Weighted cluster bounds for the spinless t–V model on a chain with triangles, pentagons and four sites per cell at n = 3/4

Spinless fermions move on an infinite one-dimensional lattice with sites A, B, C and D in each cell. Each cell's bonds, with the far end's cell offset in brackets, are of four types:
  α: A–C, B–C
  β: C–D, C–D(1)
  γ: B–A(1)
  δ: D–D(1)
Coordination numbers are 2 for A and B, and 4 for C and D.

  H = Σ_bonds [−t T_ij + V n_i n_j],

with T_ij = c†_i c_j + h.c. and n_i = c†_i c_i. Here t = 1 and V = −0.5. There are n = 3/4 fermions per site, or 3 per cell, and e is the ground-state energy per site. How well do clusters of 2 to 14 sites bound e from below?

Bounds are rounded outwards (lower ones down, upper ones up), and levels are rounded down unless marked “about”; a tiny safety margin can shift even round values. Unless stated otherwise, gaps and percentages come from the printed numbers.

Single bonds. Sharing each site's terms equally among its bonds writes H − μ Σ n_i, with μ = 1.4, as a sum of two-site operators h.
  α, 2 per cell (1 = A, 2 = C): h = −T_12 − 0.5 n_1 n_2 − 0.7 n_1 − 0.35 n_2. With N = 0 to 2 fermions the lowest levels are 0, −0.525 − 0.025√1649 ≥ −1.5402 and −1.55.
  β, 2 per cell (1 = C, 2 = D): h = −T_12 − 0.5 n_1 n_2 − 0.35(n_1 + n_2). The levels are 0, −1.35 and −1.2.
  γ, 1 per cell (1 = B, 2 = A): h = −T_12 − 0.5 n_1 n_2 − 0.7(n_1 + n_2). The levels are 0, −1.7 and −1.9.
  δ, 1 per cell (1 = D, 2 = D): the same h as β.
A cell has ⟨Σ n_i⟩ = 3, so e ≥ [2 × (−1.55) + 2 × (−1.35) − 1.9 − 1.35 + 1.4 × 3]/4 = −1.2125.

Upper bounds come from trial states. Uncorrelated sites, filled at random, have energy −27/64. A Hartree–Fock state with about equal densities on equivalent sites gives e ≤ −0.90393. Matrix-product states of bond dimension 16, 40 and 100 give e ≤ −0.90419, −0.90559 and −0.90583. A gap is the distance from a lower bound to −0.90583, relative to the energy −27/64 + 0.90583 ≈ 0.48396 gained over the uncorrelated sites.

Anderson's clusters. Averaging a ground state over the lattice's symmetries keeps its energy and gives equivalent terms equal means. The equivalent sites are A ~ B. So if a cluster operator h has the same total coefficient, for each type of term, as one cell of H − μ Σ n_i, then 4e − 3μ = ⟨h⟩, which is at least the lowest level λ of h over all sectors of particle number. Each bound has its own best μ, and a cluster's means refer to a mixture of the lowest states of h with the right density. Several clusters (I, II, …) may share h, and then their λ add. In equal sharing, each of them counts once for every symmetric copy that it has per cell. The table gives the lower bound on e when each total is shared equally, and when the shares are optimized. Sites are named by position, so B1 is site B of cell 1.
row | sites | shape | bonds | largest sector | equal weights | optimized | gap | seconds
(a) | C0 D0 D1; B0 C0 A1 | triangle; path | 2β 1δ; 1α 1γ | 3 | −1.03694 | −0.98729 | 17% | <0.1
(b) | A0 C0 D0 D1; B0 C0 A1 D1 | triangle, one dangling site; path | 1α 2β 1δ; 1α 1β 1γ | 6 | −1.01984 | −0.98481 | 16% | 0.1
(c) | B0 C0 D0 A1 D1 | triangle, two dangling sites | 1α 2β 1γ 1δ | 10 | −0.99216 | −0.97945 | 15% | <0.1
(d) | B0 C0 D0 A1 C1 D1 | triangle, 5-ring | 2α 3β 1γ 1δ | 20 | −0.95807 | −0.94143 | 7.4% | 0.1
(e) | A0 B0 C0 D0 A1 D1 | triangle, three dangling sites | 2α 2β 1γ 1δ | 20 | −0.95091 | −0.94586 | 8.3% | <0.1
(f) | B0 C0 D0 A1 C1 D1 D2 | two triangles, 5-ring | 2α 4β 1γ 2δ | 35 | −0.93971 | −0.93570 | 6.2% | 0.1
(g) | A0 B0 C0 D0 A1 C1 D1 D2 | two triangles, 5-ring, one dangling site | 3α 4β 1γ 2δ | 70 | −0.93601 | −0.92575 | 4.1% | 0.2
(h) | B0 C0 D0 A1 C1 D1 C2 D2 D3 | three triangles, 5-ring | 2α 6β 1γ 3δ | 126 | −0.94715 | −0.93459 | 5.9% | 0.4
(i) | A0 B0 C0 D0 A1 B1 C1 D1 D2 | two triangles, 5-ring, two dangling sites | 4α 4β 1γ 2δ | 126 | −0.93606 | −0.92344 | 3.6% | 0.2
(j) | B0 C0 D0 A1 B1 C1 D1 A2 C2 D2 | two triangles, two 5-rings | 4α 5β 2γ 2δ | 252 | −0.93646 | −0.92131 | 3.2% | 0.7
(k) | A0 B0 C0 D0 A1 B1 C1 D1 A2 D2 | two triangles, 5-ring, three dangling sites | 4α 4β 2γ 2δ | 252 | −0.93247 | −0.92101 | 3.1% | 0.7
(l) | A0 B0 C0 D0 A1 B1 C1 D1 A2 C2 D2 D3 | three triangles, two 5-rings, one dangling site | 5α 6β 2γ 3δ | 924 | −0.92529 | −0.91625 | 2.2% | 2
(m) | B0 C0 D0 A1 B1 C1 D1 A2 B2 C2 D2 A3 C3 D3 | three triangles, three 5-rings | 6α 7β 3γ 3δ | 3432 | −0.92764 | −0.91409 | 1.7% | 14
(n) | A0 B0 C0 D0 A1 B1 C1 D1 A2 B2 C2 D2 A3 D3 | three triangles, two 5-rings, three dangling sites | 6α 6β 3γ 3δ | 3432 | −0.92445 | −0.91444 | 1.8% | 13
With equal weights (h), (i), (j) and (m) each lose to some smaller cluster. Optimized, (i) with 9 sites beats every equal-weight row. At equal size, optimized (i) beats (h) and (k) beats (j) despite having fewer bonds.

Number the sites as listed, from 1. Row (a) has bonds β 12 13, δ 23 in I and α 12, γ 13 in II. Its optimized weights, at μ = 0.95, round to
  h on I = −2(T_12 + T_13)/2 − T_23 − (n_1 n_2 + n_1 n_3)/2 − 0.5 n_2 n_3 + 0.16 n_1 − 0.95(n_2 + n_3)/2.
  h on II = −2 T_12 − T_13 − n_1 n_2 − 0.5 n_1 n_3 − 1.4 n_1 − 0.5 n_3 − 1.11 n_2.
With 0, 1, 2, … fermions the lowest levels are about 0.00, −2.291, −2.266, −2.290 on I; 0.00, −3.45, −4.509, −4.510 on II. The proved minima give e ≥ [−2.29100 − 4.51001 + 0.95 × 3]/4 ≥ −0.98776. A separate certificate, not shown, has less rounded coefficients, and its own minima over all particle numbers give −0.98729.

Row (c) has bonds α 12, β 23 25, γ 14, δ 35. Its optimized weights, at μ = 0.42, round to
  h = −2 T_12 − 2(T_23 + T_25)/2 − T_14 − T_35 − n_1 n_2 − (n_2 n_3 + n_2 n_5)/2 − 0.5 n_1 n_4 − 0.5 n_3 n_5 − 0.85 n_1 + 0.01 n_4 − 0.42 n_2 − 0.42(n_3 + n_5)/2.
The levels are about 0.00, −3.27, −4.89, −5.177, −5.178, −4.68. The proved minimum gives e ≥ [−5.17783 + 0.42 × 3]/4 ≥ −0.97946. A separate certificate with less rounded coefficients gives −0.97945.

Row (d) has bonds α 12 45, β 23 26 56, γ 14, δ 36. Its optimized weights, at μ = 0.45, round to
  h = −1.02 T_12 − 0.98 T_45 − 0.76 T_23 − 0.9 T_26 − 0.34 T_56 − T_14 − T_36 − 0.67 n_1 n_2 − 0.33 n_4 n_5 − 0.08 n_2 n_3 − 0.43 n_2 n_6 − 0.49 n_5 n_6 − 0.5 n_1 n_4 − 0.5 n_3 n_6 − 0.31 n_1 − 0.59 n_4 − 0.31 n_2 − 0.14 n_5 − 0.35 n_3 − 0.1 n_6.
The levels are about 0.00, −2.40, −4.11, −5.113, −5.117, −5.116, −4.80. The proved minimum gives e ≥ [−5.11690 + 0.45 × 3]/4 ≥ −0.94173. A separate certificate with less rounded coefficients gives −0.94143.

Row (i) has bonds α 13 23 57 67, β 34 38 78 79, γ 25, δ 48 89. In its certificate, at μ = 0.42, h is the sum over rows of the coefficient times the average of the operators.
operators | equal share | mean at equal shares (uncertified) | optimized coefficient, rounded
T_ij on α bonds, total −2:
  T_13, T_67 | 1/2 | 0.52 | −0.53
  T_23, T_57 | 1/2 | 0.47 | −1.47
T_ij on β bonds, total −2:
  T_34, T_79 | 1/2 | 0.17 | −0.88
  T_38, T_78 | 1/2 | 0.30 | −1.12
n_i n_j on α bonds, total −1:
  n_1 n_3, n_6 n_7 | 1/2 | 0.46 | −0.53
  n_2 n_3, n_5 n_7 | 1/2 | 0.40 | −0.47
n_i n_j on β bonds, total −1:
  n_3 n_4, n_7 n_9 | 1/2 | 0.66 | −0.29
  n_3 n_8, n_7 n_8 | 1/2 | 0.58 | −0.71
n_i on A and B, total −0.84:
  n_1, n_6 | 1/2 | 0.75 | 0.16
  n_2, n_5 | 1/2 | 0.64 | −1
n_i on D, total −0.42:
  n_4, n_9 | 2/3 | 0.94 | −0.17
  n_8 | 1/3 | 0.85 | −0.25
The terms that leave no choice add −T_25 − (T_48 + T_89)/2 − 0.5 n_2 n_5 − 0.5(n_4 n_8 + n_8 n_9)/2 − 0.42(n_3 + n_7)/2.
The levels are about 0.00, −2.01, −3.24, −4.42, −4.66, −4.86, −4.955, −4.954, −4.951, −4.68. The proved minimum gives e ≥ [−4.95513 + 0.42 × 3]/4 ≥ −0.92379. A separate certificate with less rounded coefficients gives −0.92344. Equal weights let ⟨T_38⟩ exceed ⟨T_34⟩ by 0.13, and the optimum brings both to about 0.19.

Reweighting (i) gains 0.01262, or 42% of its gap at equal weights. By the unrounded bounds of separate runs, reweighting only n_i gives 26% of that gain, only n_i n_j gives 13% and only T_ij gives 5%. Reweighting all but n_i gives 95%, all but n_i n_j gives 99% and all but T_ij gives 84%.

The gap 0.01761 of (i) splits among the terms of H by the difference of their uncertified means:
term | coefficient per site | mean in the bound | in the best trial state | part of the gap
T_ij on α bonds | −0.5 | 0.48544 | 0.46951 | 0.0080
T_ij on β bonds | −0.5 | 0.19217 | 0.19051 | 0.0008
T_ij on γ bonds | −0.25 | 0.53741 | 0.49323 | 0.0110
T_ij on δ bonds | −0.25 | 0.12054 | 0.13441 | −0.0035
n_i n_j on α bonds | −0.25 | 0.46033 | 0.46800 | −0.0019
n_i n_j on β bonds | −0.25 | 0.63461 | 0.62193 | 0.0032
n_i n_j on γ bonds | −0.125 | 0.42073 | 0.44460 | −0.0030
n_i n_j on δ bonds | −0.125 | 0.75051 | 0.72681 | 0.0030

Result: −0.91409 ≤ e ≤ −0.90583, a gap of 1.7%. The lower bound comes from row (m), by a separate certificate that is not shown.